Ground-state bootstrap of a double well coupled to two harmonic modes

On the whole of ℝ³, with ħ = 1, H = ½(p_x² + p_y² + p_z²) + V and
  V = 0.5(x² − 1)² − 0.1x + (y − x/2)² + 2(z − x²/2)².
Bound the ground energy E₀ on both sides.

Bounds, including derived ones, are rounded outwards (lower ones down, upper ones up). Widths, growth factors and percentages come from the printed numbers, and keep two significant digits.

Expanded, V = x⁴ − 2x²z − 0.75x² − xy + y² + 2z² − 0.1x + 0.5. The partial derivatives of V are
  V_x = 4x³ − 4xz − 1.5x − y − 0.1
  V_y = −x + 2y
  V_z = −2x² + 4z
Stationarity, ⟨[H, O]⟩ = 0, gives
  O = xp_x: ⟨p_x²⟩ = 4⟨x⁴⟩ − 4⟨x²z⟩ − 1.5⟨x²⟩ − ⟨xy⟩ − 0.1⟨x⟩
  O = yp_y: ⟨p_y²⟩ = −⟨xy⟩ + 2⟨y²⟩
  O = zp_z: ⟨p_z²⟩ = −2⟨x²z⟩ + 4⟨z²⟩
  O = p_x: 4⟨x³⟩ − 4⟨xz⟩ − 1.5⟨x⟩ − ⟨y⟩ − 0.1 = 0
  O = p_y: −⟨x⟩ + 2⟨y⟩ = 0
So E₀ = ⟨ε⟩, with ε = 3x⁴ − 5x²z − 1.5x² − 2xy + 2y² + 4z² − 0.15x + 0.5.

Every state has ⟨O†O⟩ ≥ 0, and the ground state also has ⟨O†[H, O]⟩ ≥ 0, as O cannot lower its energy. For O = ∂_x + W, with a polynomial W, these are ⟨P⟩ ≥ 0 and ⟨N⟩ ≥ 0, where
  P = xV_x + W² − W_x, N = ½V_xx − 2WV_x + 0.5|∇W|², and likewise in the other variables.

From below:
  O = ∂_x − 0.1 + 0.7x − 0.5y + 0.1x²: P₁ = 4.01x⁴ + 0.14x³ − 0.1x²y − 4x²z − 1.03x² − 1.7xy + 0.25y² − 0.44x + 0.1y − 0.69
  O = ∂_y − 0.5x + 1.3y: P₂ = 0.25x² − 2.3xy + 3.69y² − 1.3
  O = ∂_z + 2z − x²: P₃ = x⁴ − 6x²z + 8z² − 2
  ε − 0.5P₁ − 0.5P₂ − 0.5P₃ = 0.495x⁴ − 0.07x³ + 0.05x²y − 1.11x² + 0.03y² + 0.07x − 0.05y + 2.495
This equals 1.84 + vᵀGv, where the positive pivots of G's Gaussian elimination show that it is a sum of squares:
  v = (y, x², x, 1), G = [0.03, 0.025, 0, −0.025; 0.025, 0.495, −0.035, −0.56; 0, −0.035, 0.01, 0.035; −0.025, −0.56, 0.035, 0.655], pivots ≈ 0.030, 0.47, 0.0074, 0.018
Hence E₀ ≥ 1.84.

From above:
  O = ∂_x + 3.4x: N₄ = −27.2x⁴ + 27.2x²z + 16.2x² + 6.8xy + 0.68x − 2z + 5.03
  O = ∂_y − 0.2x + 1.4y − 0.1x²: N₅ = −0.2x³ + 0.4x²y − 0.38x² + 3.6xy − 5.6y² + 0.04x + 2
  O = ∂_z + 2z: N₆ = 8x²z − 16z² + 4
  −ε − 0.114N₄ − 0.384N₅ − 0.256N₆ − 0.013V_x + 0.085V_y − 0.026V_z = 0.1008x⁴ + 0.0248x³ − 0.1536x²y − 0.1488x²z − 0.14888x² − 0.1576xy + 0.052xz + 0.1504y² + 0.096z² − 0.00838x + 0.183y + 0.124z − 2.86412
This equals −3.02 + vᵀGv:
  v = (z, y, x², x, 1), G = [0.096, 0, −0.0744, 0.026, 0.062; 0, 0.1504, −0.0768, −0.0788, 0.0915; −0.0744, −0.0768, 0.1008, 0.0124, −0.107; 0.026, −0.0788, 0.0124, 0.06512, −0.00419; 0.062, 0.0915, −0.107, −0.00419, 0.15588], pivots ≈ 0.096, 0.15, 0.0039, 0.0017, 0.017
Hence E₀ ≤ 3.02.

Give weight 1 to x and weight 2 to y, z and each momentum. Both conditions, for all O up to a total weight, and stationarity, for products of two such O, form a semidefinite program in the moments. Its least and greatest ⟨H⟩ bound E₀, and its duals are checked exactly. The width between the bounds is relative to the zero-point energy, E₀ − min V ≈ 2.54.

constraints | free moments | lower | upper | width | seconds
⟨V⟩ with position moments only | 13 | −0.1013 | none | — | 0.01
weight 2, without ⟨O†[H, O]⟩ ≥ 0 | 9 | 1.88 | none | — | 0.02
weight 2 (8 operators) | 10 | 1.88 | 2.86 | 0.39 | 0.03
weight 3 (14 operators) | 28 | 2.421 | 2.58 | 0.063 | 0.08
weight 4 (35 operators) | 60 | 2.436578 | 2.436708 | 5.1×10⁻⁵ | 1
weight 5 (56 operators) | 136 | 2.4366381 | 2.4366415 | 1.3×10⁻⁶ | 7
weight 6 (112 operators) | 221 | 2.43663920 | 2.43663921 | 3.9×10⁻⁹ | 68

Trial states give E₀ ≤ 2.57 (Hartree product) and E₀ ≤ 2.43663928 (24 oscillator states a variable). The bootstrap's upper bound passes the first at weight 4.

With constraints left out at weight 4, each bound's distance from the opposite end of the best interval, [2.43663920, 2.43663921], grows by the factor in brackets:

restriction | lower | upper
momenta appear in no product | 2.413 (×390) | 2.82 (×5600)
no O above weight 2 mixes variables | 2.401 (×580) | 2.60 (×2400)
⟨O†O⟩ only to weight 3 | 2.43575 (×15) | 2.4413 (×68)
no O of weight 4 acts on x | 2.426 (×170) | 2.525 (×1300)
no O of weight 4 acts on z | 2.43601 (×10) | 2.4401 (×50)

The same constraints bound other means. The further columns are uncertified.

mean of | certified at weight 4 | a loose optimum at weight 2, without ⟨O†[H, O]⟩ ≥ 0 | Hartree product state
x | [0.11976, 0.12029] | 0.019 | 0.10
y | [0.05988, 0.06015] | 0.0094 | 0.050
z | [0.25733, 0.25755] | 0.55 | 0.21
x² | [0.51467, 0.51509] | 1.09 | 0.41
y² | [0.41913, 0.41924] | 0.54 | 0.36
z² | [0.34630, 0.34638] | 0.55 | 0.29
xy | [0.15981, 0.16003] | 0.42 | 0.0050
yz | [0.02473, 0.02480] | 0.012 | 0.010
xz | [0.05539, 0.05552] | 0.027 | 0.021

The covariance of x and y is in [0.15257, 0.15286], so they are correlated. The variance of z is at least 0.279, so the dipole sum rule makes its polarizability at least 4 × 0.279² ≥ 0.311. A Gaussian with variances 0.35, 0.35 and 0.25, centred at (0.07, 0.03, 0.18), gives E₀ ≤ 2.605, above the best upper bound by 6.6% of the zero-point energy.